Weighted cluster bounds for the Hubbard model on the decorated honeycomb lattice at n = 1

Spin-½ electrons move on an infinite two-dimensional lattice with sites A, B, C, D and E in each cell. Each cell's bonds, with the far end's cell offset in brackets, are A–C, B–C, B–D, B–E, D–A(1,0), E–A(0,1). Coordination numbers are 3 for A and B, and 2 for C, D and E.

  H = −Σ_bonds t T_ij + Σ_sites (U/2) q_i²,

with T_ij = Σ_σ (c†_iσ c_jσ + h.c.) and q_i = n_i − 1. Here t = 1 and U = 2. There is n = 1 electron per site, and e is the ground-state energy per site. How well do clusters of 2 to 8 sites, and stars, bound e from below?

Bounds are rounded outwards (lower ones down, upper ones up), and levels are rounded down unless marked “about”. Unless stated otherwise, gaps and percentages come from the printed numbers.

Single bonds. Sharing each site's terms equally among its bonds writes H as a sum of two-site operators h.
  6 per cell (1 = A, 2 = C): h = −T_12 + (1/3) q_1² + 0.5 q_2². Its covalent and even ionic singlets form [[0, −2], [−2, 5/6]]. With N = 0 to 4 electrons the lowest levels are 5/6, 5/12 − (1/12)√145 ≥ −0.5868, 5/12 − (1/12)√601 ≥ −1.6263, 5/12 − (1/12)√145 ≥ −0.5868 and 5/6.
The minima add, so e ≥ 6 × (−1.6263)/5 ≥ −1.9516.

Stars. Give each site its own terms and half of each of its bonds. Its neighbours then enter through a single orbital 2, with hopping ½√(Σt²).
  A and B: Σt² = 3 × 1², so h = −√0.75 T_12 + q_1², with lowest levels 1, −0.5, 0.5 − 0.5√13 ≥ −1.3028, −0.5 and 1 for N = 0 to 4.
  C, D and E: Σt² = 2 × 1², so h = −√0.5 T_12 + q_1², with lowest levels 1, 0.5 − 0.5√3 ≥ −0.3661, −1, 0.5 − 0.5√3 ≥ −0.3661 and 1 for N = 0 to 4.
So e ≥ [2 × (−1.3028) + 3 × (−1.0000)]/5 ≥ −1.1212.

Upper bounds come from trial states. Uncorrelated sites, filled at random so as to minimize just the on-site terms, have energy 0. A Hartree–Fock state (local spins up to 0.26, a net spin of 0.10 per site) gives e ≤ −0.8619. Separate strips holding 17/18 of the bonds, in matrix-product states of bond dimension 120, give e ≤ −0.8557. A gap is the distance from a lower bound to −0.8619, relative to the energy 0.8619 gained over the uncorrelated sites.

Anderson's clusters. Averaging a ground state over the lattice's symmetries keeps its energy and gives equivalent terms equal means. The equivalent sites are A ~ B and C ~ D ~ E. So if a cluster operator h has the same total coefficient, for each type of term, as one cell of H, then 5e = ⟨h⟩, which is at least the lowest level λ of h over all sectors of particle number and Sᶻ. Particle–hole symmetry makes a chemical potential unnecessary. A cluster's means refer to the lowest state of h, or to a mixture if there are several. The table gives the lower bound on e when each total is shared equally, and when the shares are optimized. Sites are named by position, so B10 is site B of cell (1,0).
row | sites | shape | bonds | largest sector | equal weights | optimized | gap | seconds
(a) | B00 C00 D00 | path | 2 | 9 | −1.3165 | −1.3165 | 53% | <0.1
(b) | A00 B00 C00 | path | 2 | 9 | −1.2942 | −1.2942 | 50% | <0.1
(c) | B00 C00 D00 E00 | star | 3 | 36 | −1.0543 | −1.0543 | 22% | <0.1
(d) | A00 B00 C00 D00 E00 | tree | 4 | 100 | −1.1778 | −1.0169 | 18% | 0.1
(e) | A00 B00 C00 D00 E00 A01 | tree | 5 | 400 | −1.2258 | −1.0025 | 16% | 0.3
(f) | B01 C01 D01 E01 E10 A11 C11 | tree | 6 | 1225 | −1.0163 | −0.9721 | 13% | 0.6
(g) | A00 B00 C00 D00 E00 A01 A10 | tree | 6 | 1225 | −1.1739 | −0.9922 | 15% | 0.5
(h) | B00 C00 D00 E00 A01 C01 A10 C10 | tree | 7 | 4900 | −1.1175 | −0.9975 | 16% | 8
(i) | A01 B01 C01 D01 E01 E10 A11 C11 | tree | 7 | 4900 | −1.0873 | −0.9672 | 12% | 9
With equal weights (d), (e), (g), (h) and (i) each lose to some smaller cluster. Optimized, (e) with 6 sites beats every equal-weight row.

Number the sites as listed, from 1. Row (d) has bonds 13 23 24 25. Its optimized weights round to
  h = −0.36 T_13 − 2.18 T_23 − 3.46(T_24 + T_25)/2 − 0.22 q_1² + 2.22 q_2² + 2.17 q_3² + 0.83(q_4² + q_5²)/2.
With 0, 1, 2, … electrons the lowest levels are about 5.00, −0.12, −3.96, −4.80, −5.088, −5.084, −5.088, −4.80, −3.96, −0.12, 5.00. The proved minimum gives e ≥ −5.0881/5 ≥ −1.0177. A separate certificate, not shown, has less rounded coefficients, and its own minimum over all particle numbers gives −1.0169.

Row (e) has bonds 13 23 24 25 56. Its optimized weights round to
  h = −0.47(T_13 + T_56)/2 − 3.85(T_23 + T_25)/2 − 1.68 T_24 − 0.23(q_1² + q_6²)/2 + 2.23 q_2² + 2.51(q_3² + q_5²)/2 + 0.49 q_4².
The levels are about 5.00, 0.09, −3.59, −4.50, −4.978, −5.012, −5.012, −5.012, −4.978, −4.50, −3.59, 0.09, 5.00. The proved minimum gives e ≥ −5.0123/5 ≥ −1.0025.

Row (f) has bonds 12 13 14 36 56 67. In its certificate, h is the sum over rows of the coefficient times the average of the operators.
operators | equal share | mean at equal shares (uncertified) | optimized coefficient, rounded
T_ij, total −6:
  T_12, T_14, T_56, T_67 | 2/3 | 1.16 | −2.97
  T_13, T_36 | 1/3 | 0.98 | −3.03
q_i² on C, D and E, total 3:
  q_2², q_4², q_5², q_7² | 4/5 | 0.22 | 0
  q_3² | 1/5 | 0.31 | 3
The terms that leave no choice add 2(q_1² + q_6²)/2.
The levels are about 5.00, 0.56, −2.33, −3.71, −4.75, −4.860, −4.860, −4.860, −4.860, −4.860, −4.75, −3.71, −2.33, 0.56, 5.00. The proved minimum gives e ≥ −4.8605/5 = −0.9721. Equal weights let ⟨T_12⟩ exceed ⟨T_13⟩ by 0.18, and the optimum brings both to about 1.08.

Reweighting (f) gains 0.0442, or 29% of its gap at equal weights. By the unrounded bounds of separate runs, reweighting only T_ij gives 11% of that gain and only q_i² gives 11%.

The gap 0.1102 of (f) splits among the terms of H by the difference of their uncertified means:
term | coefficient per site | mean in the bound | in the best trial state | part of the gap
T_ij | −1.2 | 1.07765 | 1.05717 | 0.0246
q_i² on A and B | 0.4 | 0.39900 | 0.46382 | 0.0259
q_i² on C, D and E | 0.6 | 0.26915 | 0.36859 | 0.0597

Result: −0.9672 ≤ e ≤ −0.8619, a gap of 12%. The lower bound comes from row (i), by a separate certificate that is not shown.